Lower bounds from smaller clusters, for an exciton on a neutral donor with hole mass 1.5 and electron masses 10 and 1

Four point charges move in continuous three-dimensional space, with H = Σ pᵢ²/2mᵢ + Σᵢ<ⱼ qᵢqⱼ/rᵢⱼ and ħ = 1. Particles 1 to 4 have charges +1, −1, +1, −1 and masses ∞, 10, 1.5, 1. E is the bottom of the spectrum. Labels such as 12 name groups of particles. Bound E by splitting H.

Bounds are rounded outwards (lower ones down, upper ones up), with the hydrogen molecule's inverse masses rounded down. Gaps, and percentages of them, come from the printed numbers.

If H is split into pieces, E is at least the sum of their ground energies. An attraction −g/r with kinetic energy νk²/2, where the momentum k is conjugate to the separation, has the ground energy −g²/(2ν). An isolated pair has ν = 1/mᵢ + 1/mⱼ:
attracting pairs | g | ν | energy alone
12 | 1 | 0.1 | −5
14 | 1 | 1 | −0.5
23 | 1 | 23/30 | −15/23
34 | 1 | 5/3 | −0.3

Drop the repulsions (13, 24) and divide each particle's kinetic energy equally among its attractions. Rounded down, the pairs get ν₁₂ = 0.05; ν₁₄ = 0.5; ν₂₃ = 0.3833; ν₃₄ = 5/6, so E ≥ −½[1/0.05 + 1/0.5 + 1/0.3833 + 1/(5/6)] ≥ −12.905. Better, particle 2 gives all to 12; 3 gives 0.83 to 23 and 0.17 to 34; 4 gives 0.56 to 14 and 0.44 to 34. Then ν₁₂ = 0.1; ν₁₄ = 0.56; ν₂₃ = ν₃₄ = 0.5533, and E ≥ −½[1/0.1 + 1/0.56 + 2 × 1/0.5533] ≥ −7.701.

Any combination Σcₙpₙ with cⱼ − cᵢ = 1 (and c₁ = 0) is conjugate to the separation of i and j. A semidefinite program picks
k₁₂ = p₂ + 0.142p₃ + 0.032p₄, ν₁₂ = 0.0995
k₁₄ = 0.001p₂ + 0.13p₃ + p₄, ν₁₄ = 0.676
k₂₃ = −0.027p₂ + 0.973p₃ + 0.187p₄, ν₂₃ = 0.562
k₃₄ = −0.002p₂ − 0.386p₃ + 0.614p₄, ν₃₄ = 0.805
To three decimals, Σνk² is 0.1p₂² + 0.665p₃² + 0.999p₄², and twice the kinetic energy is 0.1p₂² + 0.667p₃² + p₄². Unrounded, the latter minus the former is positive semidefinite. So E ≥ −½[1/0.0995 + 1/0.676 + 1/0.562 + 1/0.805] ≥ −7.276.

A triple can also keep part of a repulsion. Each takes a positive part of the kinetic form, which fixes its three ν (rounded here, with their shares of the isolated values; the rest of each is spent in triples that lack that pair). Its energy is at least inf (hφ)/φ for its Hamiltonian h and any φ > 0 (Barta). Here log φ is a polynomial of 255 terms in compactified distances, and Bernstein expansions verify the infimum. With optimized shares:
124: potential −0.47/r₁₂ − 0.92/r₁₄ + 0.9/r₂₄, with ν₁₂ = 0.04700 (47%), ν₁₄ = 0.21361 (21%), ν₂₄ = 0.21141 (19%). Its pair 12 alone would have −2.350, and the triple is above −2.3571.
123: potential −0.53/r₁₂ − 0.91/r₂₃ + 0.91/r₁₃, with ν₁₂ = 0.05300 (53%), ν₂₃ = 0.20276 (26%), ν₁₃ = 0.10055 (15%). Its pair 12 alone would have −2.650, and the triple is above −2.6537.
234: potential −0.09/r₂₃ − 0.5/r₃₄ + 0.1/r₂₄, with ν₂₃ = 0.2583 (34%), ν₃₄ = 0.8333 (50%), ν₂₄ = 0.2478 (23%). Its pair 34 alone would have −0.1500, and the triple is above −0.1502.
134: potential −0.08/r₁₄ − 0.5/r₃₄ + 0.09/r₁₃, with ν₁₄ = 0.4380 (44%), ν₃₄ = 0.8333 (50%), ν₁₃ = 0.0942 (14%). Its pair 34 alone would have −0.1500, and the triple is above −0.1503.
So E ≥ −2.3571 − 2.6537 − 0.1502 − 0.1503 ≥ −5.312.

Alternatively, keep all six forces. At each distance R of its nuclei, a hydrogen molecule's electrons lie above the clamped curve W(R), which includes 1/R and is bounded below separately. Let −ε(s) be the resulting lower bound on the nuclear motion sk²/2 + W, so that ε(0) = 1.1746. Let 2 and 4 play the molecule's electrons, with an inverse mass of at least a = 0.1, and keep only the relative motion of 1 and 3, whose inverse masses, rounded down, add up to ν = 0.6666. Scaling gives s = ν/a ≥ 6.6, and E ≥ −ε/a = −1.0118/0.1 ≥ −10.118. The value ε = 1.0118 isn't set by the well, but is all that is proved about W beyond R = 170.

From above, the separately calculated fragments 12 + 34 give E ≤ −5.300, which 200 correlated Gaussians don't improve. Relative to that energy:
pieces | E ≥ | gap | seconds
pairs, equal shares | −12.905 | 143% | –
pairs, tuned shares | −7.701 | 45% | –
pairs, mixed momenta | −7.276 | 37% | 0.04
triples | −5.312 | 0.23% | 69
one hydrogen molecule | −10.118 | 91% | –
Thus −5.312 ≤ E ≤ −5.300, from the row for triples. Triples close 99% of the gap that pairs leave.

The rest is uncertified. The triples' own trial energies add up to −5.300, so all of their gap could come from bounding them, and not from the splitting. With the repulsions dropped, the best triples would give about −7.19. The last column is the loss, relative to |E|, of the best splitting without that triple and its copies.
triple | loss without it
124 | 7.2%
123 | 11%
234 | under 0.5%
134 | under 0.5%